Zero-point energy of singlet FGeBr with the exact kinetic energy

In singlet FGeBr, let ρ₁ and ρ₂ be the vectors from the central Ge to F and Br, in units of 1.762 and 2.368 Å, and θ the angle between them. Put uᵢ = 1/|ρᵢ|, zᵢ = 1 − uᵢ and d = cos θ + 0.161. With the commonest isotopes and the centre of mass removed, in cm⁻¹,

H = −0.2858∇₁² − 0.03809∇₂² − (0.271∇₁ + 0.2017∇₂)² + V₁ + V₂ + (0.2858u₁² + 0.03809u₂²)(61400d² + 16500d³) + W,
V₁ = 296000z₁² − 356000z₁³ + 10000000z₁⁶,
V₂ = 240000z₂² − 373000z₂³ + 30000000z₂⁶,
W = 47000z₁z₂ − 1500z₁u₁d + 1800z₂u₁d.

The potential was fitted to B3LYP/def2-TZVPP gradients near equilibrium, except for the sixth powers, which were added to keep each Vᵢ above most of its quadratic term. The rounded numbers define H. Bound the lowest of its levels E₀ ≤ E₁ ≤ … with zero angular momentum. All claims are about this model, not about experiment.

Bounds, including any figure marked "at least", are rounded outwards (lower ones down, upper ones up), and the coefficients of inequalities in the safe direction. Gaps and percentages come from the printed bounds.

Three steps lead to a solvable operator below H. The term with the sum of gradients is the central Ge atom's kinetic energy, which is nonnegative and is dropped. By Sturm's theorem V₁ ≥ 240000z₁² and V₂ ≥ 199000z₂². And completing squares, 47000z₁z₂ ≥ −14900z₁² − 37100z₂², −1500z₁u₁d ≥ −1720z₁² − 1150·0.2858u₁²d² and 1800z₂u₁d ≥ −2470z₂² − 1150·0.2858u₁²d²; the bend on the other bond is lowered by the same 2300d², to match.

At zero angular momentum ψ depends only on the lengths ρᵢ and on c = cos θ, and on ρ₁ρ₂ψ each −∇ᵢ² acts as −∂²/∂ρᵢ² + uᵢ²L², with L² = −∂_c(1 − c²)∂_c. What is left therefore separates, since both bonds see the same angular operator L² + 59100d² + 16500d³. Its lowest levels λ are at least 239.09, 717.46 and 1194.3, as found in Legendre polynomials with the potential among high degrees replaced by its minimum.

Each bond is then a Kratzer problem k(−∂²/∂ρ² + λu²) + Dz², with levels D(1 − g/n²) for g = D/k and n = v + ½ + √(g + λ + ¼), v = 0, 1, …. For Ge–F, k = 0.2858 and D = 240000 − 14900 − 1720 = 223380, so g ≈ 781596 and the lowest has n − √g ≈ 0.635351 and an energy of at least 320.72. For Ge–Br, k = 0.03809 and D = 199000 − 37100 − 2470 = 159430, so g ≈ 4185610 and the lowest has n − √g ≈ 0.558492 and an energy of at least 87. Adding the two bonds' energies at the same λ, for quanta (v₁, v₂, angular), gives E₀ ≥ 407.72 from (0, 0, 0), E₁ ≥ 562.25 from (0, 0, 1), E₂ ≥ 563.34 from (0, 1, 0) and E₃ ≥ 716.1 from (0, 0, 2) (200 ms).

That bound on E₀ is 144.3 under the best upper bound below, or 26% of E₀. In the best trial state below (uncertified), the central atom's kinetic energy accounts for 76.7 of it, the lowered stretching curves for 41.6 and the cross terms for 21.3; the other 4.7 is gained by relaxing the state.

Temple's inequality needs a bound on E₁ above E₀ ≈ 552.0, and 562.25 leaves a margin of only 10. Call the separable operator H₀. The levels of H₀ + t(H − H₀) rise with t, so a lower bound at one t holds at all larger t, and for H. If at some t a level's Ritz value is under the known bound on the next, Lehmann's method bounds that level and all lower ones from below. Starting from the separable state (0, 0, 2), with 520 functions (28 s):

t | known | Ritz value of the level beneath, at this t | new bounds
0.52 | E₃ ≥ 716.1 | 707.3 | E₂ ≥ 707.2
0.86 | E₂ ≥ 707.2 | 701.0 | E₁ ≥ 700.9

Now take ρ₁^909.2 exp(−908ρ₁) ρ₂^1746.2 exp(−1745ρ₂) (1 − cos θ)^120(1 + cos θ)^86 times a polynomial in ρ₁, ρ₂ and cos θ. All integrals are rational multiples of its norm (4.2 s). The Ritz energy ε is an upper bound, and with E₁ ≥ 700.9 and the variance σ², Temple's lower bound is ε − σ²/(700.9 − ε), provided that the denominator is positive.

degree | functions | ε | σ² | Temple's bound | gap/E₀
0 | 1 | 557 | 2656 | 537 | 3.6%
2 | 10 | 552.3 | 239.5 | 550.6 | 0.31%
4 | 35 | 552.026 | 7.936 | 551.972 | 0.0098%
6 | 84 | 552.0211 | 0.2018 | 552.0196 | 0.00027%
8 | 165 | 552.020955 | 0.004388 | 552.020925 | 5.4×10⁻⁶%
10 | 286 | 552.020953 | 9.555×10⁻⁵ | 552.020952 | 1.8×10⁻⁷%

So 552.020952 ≤ E₀ ≤ 552.020953 for singlet FGeBr. The harmonic frequencies of this H are 651.70, 283.72 and 171.66, and half their sum, 553.54, is too high by at least 1.5. The best state has ⟨z₁⟩ = 0.00227, ⟨z₂⟩ = 0.00107 and ⟨d⟩ = −0.00097, uncertified.

Gaps and ratios use the printed bounds unless stated. Intermediate decimals and uncertified values are each rounded from full precision. The final lower bound is the row of degree 10.